Klein–Gordon levels of a spinless particle in the Yukawa potential, from both sides

In the continuum in two dimensions (ħ = c = 1, unit mass), (E − V)²ψ = (1 − ∇²)ψ with V = −0.2e^(−0.005r)/r. The less singular solution is taken at r = 0. Bound the lowest positive E for |m| = 1, |m| = 2 and |m| = 3. Errors are relative to the binding energy 1 − E.

Bounds are rounded outwards (lower ones down, upper ones up). Errors come from the printed numbers.

In each sector, and for any φ(r), completing a square gives 1 − ∇² ≥ M = 1 + φ′ + (2|m| + 1)φ/r − φ². A solution needs (E − V)² ≥ M somewhere, and V ≤ 0, so E ≥ inf L with L = V + √M. From above, a trial energy E < 1 is at or above the level once ⟨(E − V)²⟩ ≥ 1 + ⟨p²⟩ in some state, so any reduced radial function u gives E ≤ ⟨V⟩ + √(1 + ⟨p²⟩ − ⟨V²⟩ + ⟨V⟩²). From a simple start, and with coefficients from convex optimization, each step adds the term that does best and can be rounded and proved in interval arithmetic, with near ties going to the shorter formula. A few of the others, picked by rank, are compared with it, using unrounded and uncertified optima. The tables give L at a few radii, the lower bound's error, and the time to round and prove it. Errors are measured from the middle of a validated node count's interval.

Take |m| = 1. As V ≥ −0.2/r, N = ½ + √(1 − 0.04) ≈ 1.479796 gives E ≥ N/√(N² + 0.04) ≥ 0.99098 (12%).
1. With φ = 0.07/r + 0.129, M = 0.1351/r² + 0.36894/r + 0.983359 and L ≥ 0.99163, tightest at r ≈ 7.0 and ∞.
2. Adding 1/(50 + r) removes 85% of the error. That gain would be 98% as large with r e^(−0.05r) and 53% with r/(2500 + r²). With φ = 0.0203/r + 0.1269 + 0.42/(50 + r), M = 0.04018791/r² + 0.37554786/r + 0.98389639 + 1.242948/(r(50 + r)) − 0.106596/(50 + r) − 0.5964/(50 + r)² and L ≥ 0.991906, tightest at r ≈ 11.
3. Adding r e^(−0.02r) removes 97% of the error. That gain would be 98% as large with r/(2500 + r²) and 55% with 1/√r. With φ = 0.0203/r + 0.1266 + 0.3655/(50 + r) + 0.000128r e^(−0.02r), φ′ + 3φ/r = 0.0406/r² + 0.3798/r + 0.731(75 + r)/(r(50 + r)²) + 0.00000256(200 − r)e^(−0.02r) and L ≥ 0.991953, tightest at r ≈ 4.2 and 16.
4. Adding r/√(400 + r²) removes 65% of the error. That gain would be 78% as large with e^(−0.02r) and 25% with e^(−0.2r). With φ = 0.020205/r + 0.1273 + 0.3315/(50 + r) + 0.000152r e^(−0.02r) − 0.000711r/√(400 + r²), φ′ + 3φ/r = 0.04041/r² + 0.3819/r + 0.663(75 + r)/(r(50 + r)²) + 0.00000304(200 − r)e^(−0.02r) − 0.000711(1600 + 3r²)/(400 + r²)^(3/2) and L ≥ 0.99195381, tightest at r ≈ 7.5 and 22.
A node count gives 0.9919542515 < E < 0.9919542516.
step | L(3) | L(7.4) | L(14) | L(22) | L(40) | error | time
1 | 0.99326 | 0.99164 | 0.99187 | 0.99206 | 0.99223 | 4.0% | 40 ms
2 | 0.992219 | 0.991927 | 0.991918 | 0.991976 | 0.992098 | 0.60% | 0.1 s
3 | 0.9919538 | 0.9919536 | 0.9919532 | 0.9919540 | 0.9919735 | 0.016% | 0.3 s
4 | 0.99195465 | 0.99195382 | 0.99195409 | 0.99195384 | 0.99196405 | 0.0055% | 0.4 s
u = r^(3/2) e^(−0.14r) has ⟨p²⟩ = 0.0196, ⟨V⟩ ≈ −0.0177013 and ⟨V²⟩ = 19208/39421875 ≈ 0.0004872, so the root is about 1.0096663 and E ≤ 0.991965 (0.13%). u = r^1.48 e^(−0.134r) has ⟨p²⟩ ≈ 0.0184462493, ⟨V⟩ ≈ −0.0171439398 and ⟨V²⟩ ≈ 0.0004608910, so the root is about 1.0090982474 and E ≤ 0.991954308 (0.00070%). The Schrödinger level, near 0.992075 with its rest mass, is too high by about 1.5%.

Take |m| = 2. As V ≥ −0.2/r, N = ½ + √(4 − 0.04) ≈ 2.48997 gives E ≥ N/√(N² + 0.04) ≥ 0.99678 (40%).
1. With φ = 0.3/r + 0.07, M = 1.11/r² + 0.308/r + 0.9951 and L ≥ 0.99752, tightest at r ≈ 24.
2. Adding r e^(−0.02r) removes 91% of the error. That gain would be 99% as large with r/(2500 + r²). With φ = 0.14/r + 0.0679 + 0.00045r e^(−0.02r), M = 0.5404/r² + 0.320488/r + 0.99538959 + 0.002574e^(−0.02r) − 0.00007011r e^(−0.02r) − 0.0000002025r²e^(−0.04r) and L ≥ 0.997685, tightest at r ≈ 20 and 50.
3. Adding r e^(−0.1r) removes 81% of the error. That gain would be 87% as large with e^(−0.2r). With φ = 0.055/r + 0.0677 + 0.0005193r e^(−0.02r) + 0.000963r e^(−0.1r), φ′ + 5φ/r = 0.22/r² + 0.3385/r + 0.000010386(300 − r)e^(−0.02r) + 0.0000963(60 − r)e^(−0.1r) and L ≥ 0.997699, tightest at r ≈ 9.9, 25 and 47.
A node count gives 0.9977022109 < E < 0.9977022110.
step | L(10) | L(22) | L(36) | L(54) | L(80) | error | time
1 | 0.99931 | 0.99754 | 0.99761 | 0.99776 | 0.99789 | 7.9% | 40 ms
2 | 0.998011 | 0.997688 | 0.997692 | 0.997688 | 0.997731 | 0.75% | 0.1 s
3 | 0.9976992 | 0.9976995 | 0.9976998 | 0.9977004 | 0.9977380 | 0.14% | 0.2 s
u = r^(5/2) e^(−0.079r) has ⟨p²⟩ = 0.006241, ⟨V⟩ ≈ −0.005408346 and ⟨V²⟩ ≈ 0.000039060, so the root is about 1.003110757 and E ≤ 0.99770242 (0.0091%). u = r^2.47 e^(−0.0784r) has ⟨p²⟩ ≈ 0.0062970060, ⟨V⟩ ≈ −0.0054363168 and ⟨V²⟩ ≈ 0.0000396041, so the root is about 1.0031385525 and E ≤ 0.997702236 (0.0011%).

Take |m| = 3. As V ≥ −0.2/r, N = ½ + √(9 − 0.04) ≈ 3.49333 gives E ≥ N/√(N² + 0.04) ≥ 0.998365 (106%).
1. With φ = 0.8/r + 0.042, M = 4.16/r² + 0.2268/r + 0.998236 and L ≥ 0.9991, tightest at r ≈ 51.
2. Adding r e^(−0.01r) removes 91% of the error. That gain would be 99.9% as large with r/(10000 + r²). With φ = 0.4/r + 0.04 + 0.000272r e^(−0.01r), M = 2.24/r² + 0.248/r + 0.9984 + 0.0019584e^(−0.01r) − 0.00002448r e^(−0.01r) − 0.000000073984r²e^(−0.02r) and L ≥ 0.9991984, tightest at r ≈ 47 and 100.
3. Adding r/(200 + r) removes 82% of the error. That gain would be 98% as large with e^(−0.1r). With φ = 0.04/r + 0.055 + 0.000089r e^(−0.01r) − 0.01526r/(200 + r), φ′ + 7φ/r = 0.24/r² + 0.385/r + 0.00000089(800 − r)e^(−0.01r) − 0.01526(1600 + 7r)/(200 + r)² and L ≥ 0.9992061, tightest at r ≈ 33 and 79.
A node count gives 0.9992077444 < E < 0.9992077445.
step | L(30) | L(47) | L(70) | L(100) | error | time
1 | 0.999458 | 0.999105 | 0.999148 | 0.999247 | 14% | 40 ms
2 | 0.9992623 | 0.9991984 | 0.9992020 | 0.9991987 | 1.2% | 0.1 s
3 | 0.9992065 | 0.9992073 | 0.9992064 | 0.9992076 | 0.21% | 0.2 s
u = r^(7/2) e^(−0.055r) has ⟨p²⟩ = 0.003025, ⟨V⟩ ≈ −0.002302441 and ⟨V²⟩ ≈ 0.000006837, so the root is about 1.001510591 and E ≤ 0.99920815 (0.051%). u = r^3.39 e^(−0.053r) has ⟨p²⟩ ≈ 0.0029947643, ⟨V⟩ ≈ −0.0022876529 and ⟨V²⟩ ≈ 0.0000068111, so the root is about 1.0014954751 and E ≤ 0.999207823 (0.0099%).

Without the node counts, the best bounds above put the steps from one of these levels to the next between 0.0057446 and 0.0057485, and between 0.0015038 and 0.0015089.